Sums of squares for the gap of a qutrit chain with a matrix-product ground state

On an infinite chain with the states |0⟩, |1⟩, |2⟩, Ω has amplitudes ⋯A(s₁)A(s₂)⋯, where
A(0) = [[0,0,0], [0,0,0], [2,0,0]]
A(1) = [[1,0,0], [0,2,0], [0,0,1]]
A(2) = [[0,2,0], [0,0,1], [0,0,0]]
In H = Σhᵢ, each h = P₁ + P₂ + 2P₃ + P₄ + P₅ + 2P₆ + P₇ acts on 3 adjacent sites. The P's project on the spans of these orthogonal vectors (squared norms in brackets):
P₁: φ₁ = |000⟩ (1); φ₂ = |001⟩ (1); φ₃ = |002⟩ (1); φ₄ = |010⟩ (1); φ₅ = |020⟩ (1); φ₆ = |100⟩ (1); φ₇ = |200⟩ (1); φ₈ = |222⟩ (1)
P₂: φ₉ = |011⟩ − |101⟩ (2); φ₁₀ = |011⟩ + |101⟩ − 2|110⟩ (6)
P₃: φ₁₁ = |012⟩ − |102⟩ (2); φ₁₂ = |012⟩ − |021⟩ + |102⟩ (3)
P₄: φ₁₃ = |022⟩ − 4|111⟩ + 8|202⟩ + |220⟩ (82)
P₅: φ₁₄ = 2|112⟩ − 5|121⟩ + 2|211⟩ (33)
P₆: φ₁₅ = |201⟩ − |210⟩ (2); φ₁₆ = |120⟩ − |201⟩ − |210⟩ (3)
P₇: φ₁₇ = |122⟩ − |221⟩ (2); φ₁₈ = |122⟩ − |212⟩ + |221⟩ (3)
Bound the bulk gap Δ.

All bounds are rounded outwards (lower ones down, upper ones up). The percentage width comes from the printed bounds, as does the percentage after “at least”, which is rounded down.

The entries of A(s₁)A(s₂)A(s₃) give the 3-site states that occur in Ω:
(1,1): |111⟩ + 4|220⟩
(1,2): 2|112⟩ + 4|121⟩ + 8|211⟩
(1,3): 2|122⟩ + 4|212⟩ + 2|221⟩
(2,1): 4|120⟩ + 2|201⟩ + 2|210⟩
(2,2): 8|111⟩ + 4|202⟩
(2,3): 4|112⟩ + 2|121⟩ + |211⟩
(3,1): 2|011⟩ + 2|101⟩ + 2|110⟩
(3,2): 4|012⟩ + 8|021⟩ + 4|102⟩
(3,3): 4|022⟩ + |111⟩
They span 9 of 27 dimensions. Products of length 3 span all 3×3 matrices and 4 sites have exactly 9 zero-energy states. So on any longer stretch those differ only by their end indices, and Ω is the infinite chain's only one.

The transfer map E(X) = ΣA(s)XA(s)ᵀ is [[1,4,0], [0,4,1], [4,0,1]] on X₁₁,X₂₂,X₃₃, [[2,2], [0,2]] on X₁₂,X₂₃ (likewise transposed) and 1 on X₁₃ (likewise transposed). From (x − 1)²(x − 2)⁴(x − 5)(x² − x + 4) = 0 its top eigenvalue is λ = 5, with left eigenvector L = diag(1, 4, 1) and right R = diag(1, 1, 1). The next in modulus is 2, so the correlation length is 1.09.

Upper bound. Superpose, with phases zˣ = e^(ikx), the states in which site x has B in place of A, where B(0) = 0, B(1) = e₃₂, B(2) = −e₁₁ + 3e₂₂ in matrix units eᵢⱼ. A term of H feels only the copies with B under it, and each φ with N ≠ 0 contributes:
φ | N = ⟨φ|BAA + zABA + z²AAB⟩ | weight × tr(N†LNR)/‖φ‖²
φ₈ | (−2+6z)e₁₃ | 40 − 24 cos k
φ₁₂ | (2z−4z²)e₃₁ | 40/3 − (32/3) cos k
φ₁₃ | (6−16z²)e₂₁ + (−16−12z+8z²)e₃₂ | 816/41 + (96/41) cos k − (512/41) cos 2k
φ₁₄ | (−2+5z−2z²)e₁₁ + (24−56z+16z²)e₂₂ + (−1+2z)e₃₃ | 15910/33 − (5988/11) cos k + (280/3) cos 2k
φ₁₆ | 2e₃₁ | 8/3
φ₁₇ | (4−14z+4z²)e₁₂ + (−3+6z)e₂₃ | 204 − 184 cos k + 16 cos 2k
φ₁₈ | (−2+10z−4z²)e₁₂ + (−3+5z)e₂₃ | 256/3 − 80 cos k + (16/3) cos 2k
The sum 847.36 − 840.69 cos k + (12568/123) cos 2k, over λ³tr(LR) = 750, is the energy per site: 0.1451 at k = 0. Copies 0,1,2,3 sites apart overlap by 19/15, 7/75, 2/75, 4/625, and the Fourier sum of all overlaps is the squared norm per site, 41/27. So Δ ≤ 0.0956. The single mode Σₓe^(ikx)(Oₓ − ⟨O⟩)Ω with O = |2⟩⟨1| and k = 0 gives 0.275. Optimizing B on 1, 2, 3, 4 sites (18, 54, 162, 486 parameters, 1 s) gives Δ ≤ 0.0955, 0.0932, 0.0923, 0.0921 at k = 0.

Lower bounds. Let εₘ be the least nonzero level of m consecutive terms with open ends. Terms more than 2 apart commute, so their products are ≥ 0, and ‖h‖ ≤ 2. Squaring the block and adding its translates, as Knabe did, then gives Δ ≥ (mεₘ − 2² × 2)/(m − 2), which no length below makes positive. More flexibly, a semidefinite program makes Σᵢⱼhᵢhⱼ/(m − |i − j|) − γΣhᵢ/m + Y⊗1 − 1⊗Y ≥ 0 on the block, where Y acts on the excited states of m − 1 terms, within each class of strings that they connect. Over all translates Y cancels and only distant products are missing, so H² ≥ γH and Δ ≥ γ.
m | largest matrix | εₘ ≥ | unknowns in Y | γ | seconds
3 | 31 | 0.1278 | 218 | fails (≈ −0.39) | 0.2
4 | 90 | 0.1235 | 2115 | 0.0499 | 5
5 | 252 | 0.1146 | – | not run | 0.3

What mattered at m = 4. Each version of that inequality is limited by a worst block state (uncertified), whose products at distance 0, 1, … add up to about the best γ, in units of its energy.
version | % of its energy in the leading parts of h | products by distance | γ
Y = 0 | P₄: 36, P₁: 29, P₃: 16, P₆: 16, the rest: 3 | 1.325, −0.467, −1.585, 0.140 | none
no products beyond distance 2 | P₄: 28, P₃: 20, P₆: 20, P₁: 16, the rest: 16 | 1.401, −0.517, −1.026 | none
full | P₇: 48, P₅: 31, P₁: 9, P₄: 5, the rest: 7 | 1.0738, −0.8933, −0.1364, 0.0058 | 0.0499
The best trial state puts 14, <1, 2, 8, 32, 2, 42% of its energy in P₁, P₂, P₃, P₄, P₅, P₆, P₇.

So 0.0499 ≤ Δ ≤ 0.0921, a width of 46% of the upper bound. The level ε₅ exceeds Δ by at least 24%. A ring of 9 sites has gap 0.0917 (uncertified).